A donor with mass ratio 0.5 in a cavity of radius 3, odd in z: bounding the mean radius from both sides by a moment bootstrap

An electron moves at distance r from a charge 1 fixed at the origin, and at distance ρ from the z axis. Its mass is 0.5 along z and 1 across, so throughout, the z terms of ∇² and of products of gradients are divided by 0.5. A hard wall confines it to r ≤ 3. E is the lowest level with angular momentum 0 about the z axis that is odd in z. In the crystal's effective atomic units
  H = −∇²/2 + V, with V = −1/r.
Take it as known from a trial state that E ≤ 1.14527. The trial state's other means are not bounds, however. The task is to bound the mean radius in the exact state, without a basis set.

The configurations are 0 ≤ ρ ≤ r ≤ 3. The lowest state is unique and has no nodes beyond those that its symmetry forces, so it is χ times a function of r and ρ, where χ = z. As ∇²χ = 0, ∇²(χf) = χΔf, where Δf = ∇²f + 2∇χ·∇f/χ. Then
  |∇r|² = 2 − ρ²/r², |∇ρ|² = 1, ∇r·∇ρ = ρ/r, Δr = 6/r + ρ²/r³, Δρ = 1/ρ.
The quantity to bound is the mean of O = r. In the trial state, which comes from a large variational calculation, this mean is about 1.70 (computed).

Let ψ be the lowest state, ⟨X⟩ the mean of X with weight |ψ|², and g = ∇ ln(ψ/χ). For any function f, ⟨f(H − E)⟩ = 0, which after integrating by parts reads
  ⟨f|g|²/2 + f(V − E) − Δf/4⟩ = 0.
For any vector field Y, integrating by parts gives
  ⟨Y·g + div Y/2⟩ = 0,
where div includes the weight |χ|², so that div(h∇v) = ∇h·∇v + hΔv. Here Y and ∇f must stay bounded near the charges, have no jumps, and grow at most like a power, so that no boundary term is left. The bootstrap keeps a few of these identities, forgets that they come from a wave function, and allows any probability distribution of the configuration and of g that satisfies them. The bound is the most extreme mean of any allowed distribution. An identity that this distribution already satisfies can't improve it alone. One that it violates may not either, if other distributions tie with it. To prove a bound, add the identities with multipliers, so that f and Y become sums. Completing the square in g gives
  ⟨f(V − E) − Δf/4 + div Y/2 − |Y|²/(2f)⟩ ≤ 0, provided that f ≥ 0.
As f ≥ 0, this stays true with E raised to 1.14527. Call the function in these brackets U. Then if O + U ≥ C everywhere, ⟨O⟩ ≥ C, and if O − U ≤ C everywhere, ⟨O⟩ ≤ C. “Proved” means that this was verified rigorously for all configurations by Bernstein subdivision. Proved bounds are rounded outwards. Limits are for ε → 0⁺, and a vanishing probability can still add to a mean that is large there. The distributions are rounded, so they meet even the kept identities only to within about 3% of their terms.

Each round scans a list of 16 simple identities for single additions, taking each f with its matching Y. It also looks for groups, by adding all the identities up to some degree and, if they gain, dropping the least useful in turn. It sets aside additions that gain too little, are numerically doubtful, or would bring more than 6 new identities or 14 in all. Of the rest it keeps the one with the largest estimate of ln(old gap/new gap)/(n + 1), even if another has a better bound. Here n is the number of identities added, and the gap is to the trial state's mean of O. Any other additions shown are picked afterwards, and only if their bounds are worse and don't nearly tie. The tests on the distributions also come afterwards, and play no part in the choice.

First the lower bound. Start with (1) and (2):
  (1) f = 1: ⟨|g|²⟩/2 − ⟨1/r⟩ − E = 0.
  (2) Y = ∇r: ⟨∇r·g⟩ + 3⟨1/r⟩ + ⟨ρ²/r³⟩/2 = 0.
With f = 0.3 and Y = 0.5∇r, ⟨O⟩ ≥ 1.01 is proved.

Round 1. Some of the candidate identities:
  (3) Y = r∇r: ⟨r∇r·g⟩ + 4 = 0.
  (4) Y = ρ∇ρ: ⟨ρ∇ρ·g⟩ + 1 = 0.
  (5) Y = r²∇r: ⟨r²∇r·g⟩ + 5⟨r⟩ − ⟨ρ²/r⟩/2 = 0.
Adding identities to those kept so far would give (computed):
  (3): ⟨O⟩ ≥ 1.25
  (3) and (4): ⟨O⟩ ≥ 1.40
  (4): ⟨O⟩ ≥ 1.26
  (5): ⟨O⟩ ≥ 1.16
Keep (3) and (4). With f = 0.5 and Y = (0.3 + 0.26r)∇r + 0.15ρ∇ρ, ⟨O⟩ ≥ 1.38 is proved.
The allowed distribution with the smallest ⟨O⟩ is about this one (computed), which no wave function has:
  probability 0.809 at r = 1.03, ρ = 0 (along the axis), with g = −1.14∇r
  probability 0.11 at r = 3, ρ = 3 (at the wall, perpendicular to the axis), with g = −2.16∇r − 0.9∇ρ
  probability 0.081 at r = 3, ρ = 0 (at the wall, along the axis), with g = −2.16∇r

Round 2. Some of the candidate identities, tested on this distribution with E = 1.14527:
  (6) f = ρ²: ⟨ρ²|g|²⟩/2 − 1 − ⟨ρ²/r⟩ − E⟨ρ²⟩ = 0.
    Here the left side is 4.63 − 1.00 − 0.33 − 1.13 ≈ 2.17.
  (7) Y = ρ²∇r: ⟨ρ²∇r·g⟩ + 4⟨ρ²/r⟩ + ⟨ρ⁴/r³⟩/2 = 0.
    Here the left side is −3.03 + 1.32 + 0.17 ≈ −1.54.
  (8) f = r²: ⟨r²|g|²⟩/2 − 4 − ⟨r⟩ − E⟨r²⟩ = 0.
    Here the left side is 9.15 − 4.00 − 1.41 − 2.95 ≈ 0.79.
  (5) as above.
    Here the left side is −8.14 + 7.03 − 0.17 ≈ −1.28.
  (9) f = r: ⟨r|g|²⟩/2 − 3⟨1/r⟩/2 − ⟨ρ²/r³⟩/4 − 1 − E⟨r⟩ = 0.
    Here the left side is 3.76 − 1.27 − 0.009 − 1.00 − 1.61 ≈ −0.13.
  (10) Y = rρ∇ρ: ⟨rρ∇ρ·g⟩ + ⟨r⟩ + ⟨ρ²/r⟩/2 = 0.
    Here the left side is −3.03 + 1.41 + 0.17 ≈ −1.45.
Adding identities to those kept so far would give (computed):
  (6) and (7): ⟨O⟩ ≥ 1.45
  (5) and (8): ⟨O⟩ ≥ 1.47
  (5), (9) and (10): ⟨O⟩ ≥ 1.62
Keep (5), (9) and (10). Leaving one of them out would give, for example (computed):
  (9) and (10) alone: ⟨O⟩ ≥ 1.50
  (5) and (9) alone: ⟨O⟩ ≥ 1.50
With f = 1.18 − 0.36r and Y = (0.22 + 0.53r − 0.16r²)∇r + (0.427ρ − 0.13rρ)∇ρ, ⟨O⟩ ≥ 1.621 is proved.

Round 3. Some of the candidate identities:
  (11) Y = rρ²∇r: ⟨rρ²∇r·g⟩ + 5⟨ρ²⟩ = 0.
  (12) Y = r³∇r: ⟨r³∇r·g⟩ + 6⟨r²⟩ − ⟨ρ²⟩ = 0.
  (13) f = r³: ⟨r³|g|²⟩/2 − 15⟨r⟩/2 + 3⟨ρ²/r⟩/4 − ⟨r²⟩ − E⟨r³⟩ = 0.
  (14) f = rρ²: ⟨rρ²|g|²⟩/2 − ⟨r⟩ − 5⟨ρ²/r⟩/2 − ⟨ρ⁴/r³⟩/4 − ⟨ρ²⟩ − E⟨rρ²⟩ = 0.
Adding identities to those kept so far would give (computed):
  (11): ⟨O⟩ ≥ 1.629
  (8): ⟨O⟩ ≥ 1.645
  (12) and (13): ⟨O⟩ ≥ 1.656
  (11) and (14): ⟨O⟩ ≥ 1.630
Keep (12) and (13). Leaving one of them out would give, for example (computed):
  (12) alone: ⟨O⟩ ≥ 1.639
  (13) alone: ⟨O⟩ ≥ 1.652
With f = 1.677 − 0.77r + 0.024r³ and Y = (0.18 + 0.56r − 0.255r² + 0.02r³)∇r + (0.5268ρ − 0.2rρ)∇ρ, ⟨O⟩ ≥ 1.653 is proved.

Round 4. Some of the candidate identities:
  (15) Y = r²ρ∇ρ: ⟨r²ρ∇ρ·g⟩ + ⟨r²⟩ + ⟨ρ²⟩ = 0.
Adding identities to those kept so far would give (computed):
  (15): ⟨O⟩ ≥ 1.671
  (11) and (14): ⟨O⟩ ≥ 1.658
  (6) and (7): ⟨O⟩ ≥ 1.658
  (8): ⟨O⟩ ≥ 1.664
Keep (15). With f = 1.82 − 0.835r + 0.026r³ and Y = (0.19 + 0.551r − 0.24r² + 0.016r³)∇r + (0.733ρ − 0.416rρ + 0.06r²ρ)∇ρ, ⟨O⟩ ≥ 1.669 is proved.

Now the upper bound. Start with (1) and (2).
These alone give nothing beyond the range of O itself (computed).

Round 1. Adding identities to those kept so far would give (computed):
  (6) and (7): no gain (meaning under about 1% of what is left to gain)
  (5): no gain
  (12) and (13): ⟨O⟩ ≤ 2.55
Keep (12) and (13). Leaving one of them out would give, for example (computed):
  (13) alone: ⟨O⟩ ≤ 2.76
  (12) alone: no gain
With f = 1.14 − 0.04r³ and Y = (0.38 − 0.01r³)∇r, ⟨O⟩ ≤ 2.57 is proved.

Round 2. Adding identities to those kept so far would give (computed):
  (3) and (9): ⟨O⟩ ≤ 2.41
  (3), (4), (5), (8), (9) and (10): ⟨O⟩ ≤ 2.08
  (7): no gain
  (6) and (7): no gain
Keep (3), (4), (5), (8), (9) and (10). Leaving one of them out would give, for example (computed):
  (3), (4), (5), (9) and (10) alone: ⟨O⟩ ≤ 2.35
  (3), (4), (8), (9) and (10) alone: ⟨O⟩ ≤ 2.18
With f = 1.81 − 3.96r + 2.7r² − 0.523r³ and Y = (1.074 − 2.7r + 2r² − 0.396r³)∇r + (0.08rρ − 0.2ρ)∇ρ, ⟨O⟩ ≤ 2.1 is proved.
One more round was tried, but did not end in a better proved bound.

Together, 1.669 ≤ ⟨O⟩ ≤ 2.1.